A particle in a wavy disc with the harmonics 1 and 2

A hard wall follows (ρ cos t, ρ sin t), with ρ = 1 + 0.4 cos t − 0.1 cos 2t. Bound the lowest eigenvalue λ of the continuum −∇² inside.

Bounds, including those on the sums u and v, are rounded outwards (lower ones down, upper ones up). Percentages come from the printed bounds.

The area is 1.085π, so Faber–Krahn gives λ ≥ 5.330. In polar coordinates, these two sums solve −∇²ψ = k²ψ exactly, for k = 2.31 and 2.39:

u = J₀(2.31r) + 1.1 J₁(2.31r) cos θ − 0.29 J₂(2.31r) cos 2θ + 0.3 J₃(2.31r) cos 3θ − 0.54 J₄(2.31r) cos 4θ + 0.56 J₅(2.31r) cos 5θ
v = J₀(2.39r) + 1.3 J₁(2.39r) cos θ − 0.3 J₂(2.39r) cos 2θ + 0.32 J₃(2.39r) cos 3θ − 0.56 J₄(2.39r) cos 4θ + 0.55 J₅(2.39r) cos 5θ

Along the part of the wall that symmetry doesn't repeat, with each term rounded to four decimals and left out if that gives zero:

t | r | u on the wall | v on the wall
0° | 1.300 | −0.2611 + 0.3717 − 0.1410 + 0.0929 − 0.0715 + 0.0242 = 0.0152 | −0.2942 + 0.3877 − 0.1458 + 0.1048 − 0.0821 + 0.0274 = −0.0022
15° | 1.300 | −0.2609 + 0.3593 − 0.1221 + 0.0657 − 0.0357 + 0.0063 = 0.0126 | −0.2940 + 0.3747 − 0.1263 + 0.0741 − 0.0410 + 0.0071 = −0.0054
30° | 1.296 | −0.2583 + 0.3249 − 0.0705 + 0.0355 − 0.0207 = 0.0109 | −0.2916 + 0.3395 − 0.0729 + 0.0407 − 0.0235 = −0.0078
45° | 1.283 | −0.2474 + 0.2743 − 0.0642 + 0.0687 − 0.0162 = 0.0152 | −0.2816 + 0.2887 − 0.0725 + 0.0789 − 0.0183 = −0.0048
60° | 1.250 | −0.2196 + 0.2089 + 0.0700 − 0.0866 + 0.0317 + 0.0102 = 0.0146 | −0.2558 + 0.2234 + 0.0729 − 0.0982 + 0.0365 + 0.0116 = −0.0096
75° | 1.190 | −0.1638 + 0.1213 + 0.1190 − 0.0558 − 0.0272 + 0.0160 = 0.0095 | −0.2029 + 0.1328 + 0.1248 − 0.0636 − 0.0314 + 0.0182 = −0.0221
90° | 1.100 | −0.0686 + 0.1310 − 0.0421 = 0.0203 | −0.1103 + 0.1387 − 0.0488 = −0.0204
105° | 0.983 | 0.0713 − 0.1551 + 0.1026 + 0.0371 − 0.0144 − 0.0068 = 0.0347 | 0.0290 − 0.1785 + 0.1098 + 0.0427 − 0.0167 − 0.0078 = −0.0215
120° | 0.850 | 0.2450 − 0.3183 + 0.0500 + 0.0370 + 0.0086 − 0.0018 = 0.0205 | 0.2058 − 0.3734 + 0.0540 + 0.0429 + 0.0101 − 0.0021 = −0.0627
135° | 0.717 | 0.4230 − 0.4471 + 0.0169 + 0.0092 + 0.0011 = 0.0031 | 0.3899 − 0.5318 + 0.0197 + 0.0108 + 0.0013 = −0.1101
150° | 0.604 | 0.5699 − 0.5153 − 0.0299 + 0.0024 + 0.0006 = 0.0277 | 0.5436 − 0.6184 − 0.0327 + 0.0028 + 0.0007 = −0.1040
165° | 0.527 | 0.6624 − 0.5341 − 0.0410 − 0.0073 − 0.0014 − 0.0001 = 0.0785 | 0.6410 − 0.6440 − 0.0450 − 0.0085 − 0.0017 − 0.0001 = −0.0583
180° | 0.500 | 0.6933 − 0.5350 − 0.0432 − 0.0089 − 0.0023 − 0.0003 = 0.1036 | 0.6736 − 0.6461 − 0.0475 − 0.0104 − 0.0028 − 0.0003 = −0.0335

A fine grid with a bound on the second derivative proves u ≥ 0.0030 and v ≤ −0.0021 on the whole wall. As v(0) = 1, a nodal domain of v lies inside, so λ ≤ 2.39² = 5.7121. If u were negative somewhere inside, that nodal domain would have the level 2.31², and so by Faber–Krahn an area of at least 1.083π. For r ≤ 0.1, |Jₘ(x)| ≤ (x/2)ᵐ/m! gives u ≥ J₀(0.231) − 0.130 > 0. The remaining area 1.075π is too small. So u is positive, and by Barta λ ≥ 2.31² = 5.3361. Linear programs for the coefficients, which must leave a margin for the gaps in the grid, give:

highest order | lower | upper | gap/upper | time
0 | 3.42 | none found | – | 0.2 s
1 | 4.77 | 6.14 | 22% | 0.4 s
2 | 5.25 | 5.76 | 8.9% | 0.3 s
4 | 5.35 | 5.66 | 5.5% | 0.5 s
7 | 5.43 | 5.57 | 2.5% | 0.5 s
11 | 5.471 | 5.527 | 1.0% | 1.1 s
17 | 5.480 | 5.518 | 0.69% | 1.5 s

The best lower bound, 5.480, beats Faber–Krahn by 2.8%.